Building the Kantorovich potential of four electrons on 7 sites of a Lieb lattice

A finite lattice model has four electrons, at most one per site. The sites are A (0,0), B (2,0), C (1,1), D (2,1), E (3,1), F (2,2), G (2,3):

  A   B
    C D E
      F
      G

The Coulomb pair energy 36/r is rounded to w = 36, 25, 18, 16, 13, 12, 11, 10 at squared distances r² = 1, 2, 4, 5, 8, 9, 10, 13. The mean occupations are ρ = A 0.1, B 0.55, C 0.95, D 0.95, E 0.5, F 0.8, G 0.15. A plan is a mixture of configurations (lists of occupied sites) with these means, and V is the least mean repulsion of any plan. No quantum state with these occupations has less.

The pair energies are
   B  C  D  E  F  G
A 18 25 16 11 13 10
B    25 36 25 18 12
C       36 18 25 16
D          36 36 18
E             25 16
F                36

Given any potential u on the sites, call a configuration's repulsion minus its sum of u its net energy. If c is the lowest of the 35 net energies, averaging gives V ≥ c + Σ u_i ρ_i. Start from the potential of ρ less the one unit of charge nearest the site (its own first), rounded: u = A 44, B 72, C 80, D 103, E 71, F 80, G 47. The lowest is BCEF, with c = 136 − 72 − 80 − 71 − 80 = −167, so V ≥ −167 + 324.4 = 157.4.

If every lowest configuration has at most k electrons in a set S, but ρ(S) > k, raising u on S by δ gains δ(ρ(S) − k), until a fuller configuration ties. Each step scans many sets for an S with a large gain. It lists the configurations that are lowest, then one that ties with them soonest and its present net energy.
1. S = CDF has ρ = 2.7 but gets 2 from BCEF. BCDF has 3 there, at 176 − 72 − 80 − 103 − 80 = −159, so δ = 8. Now u = (44, 72, 88, 111, 71, 88, 47), c = −183, V ≥ 163.
2. S = ABDEG has ρ = 2.25 but gets 2 from BCDF, BCEF. ABDF has 3 there, at 137 − 44 − 72 − 111 − 88 = −178, so δ = 5. Now u = (49, 77, 88, 116, 76, 88, 52), c = −193, V ≥ 164.25.
3. S = ACDE has ρ = 2.5 but gets 2 from ABDF, BCDF, BCEF. ADEF has 3 there, at 137 − 49 − 116 − 76 − 88 = −192, so δ = 1. Now u = (50, 77, 89, 117, 77, 88, 52), c = −195, V ≥ 164.75.
4. S = ABCDE has ρ = 3.05 but gets 3 from ABDF, ADEF, BCDF, BCEF, CDEF, CDEG. ACDE has 4 there, at 142 − 50 − 89 − 117 − 77 = −191, so δ = 4. Now u = (54, 81, 93, 121, 81, 88, 52), c = −207, V ≥ 164.95.

The lowest configurations can now be mixed into ρ, and such a plan attains the bound:
probability | configuration | repulsion | sum of u
0.45 | BCDF | 25 + 36 + 18 + 36 + 25 + 36 = 176 | 383
0.25 | CDEF | 36 + 18 + 25 + 36 + 36 + 25 = 176 | 383
0.15 | CDEG | 36 + 18 + 16 + 36 + 18 + 16 = 140 | 347
0.05 | ABDF | 18 + 16 + 13 + 36 + 18 + 36 = 137 | 344
0.05 | ACDE | 25 + 16 + 11 + 36 + 18 + 36 = 142 | 349
0.05 | BCEF | 25 + 25 + 18 + 18 + 25 + 25 = 136 | 343
Hence V = 0.45·176 + 0.25·176 + 0.15·140 + 0.05·137 + 0.05·142 + 0.05·136 = 164.95, which is 14.2 below the mean field, Σ_{i<j} w_ij ρ_i ρ_j ≈ 179.15. Relative to that 14.2, the gap was 53% initially, 14% after step 1, 4.9% after step 2 and 1.4% after step 3.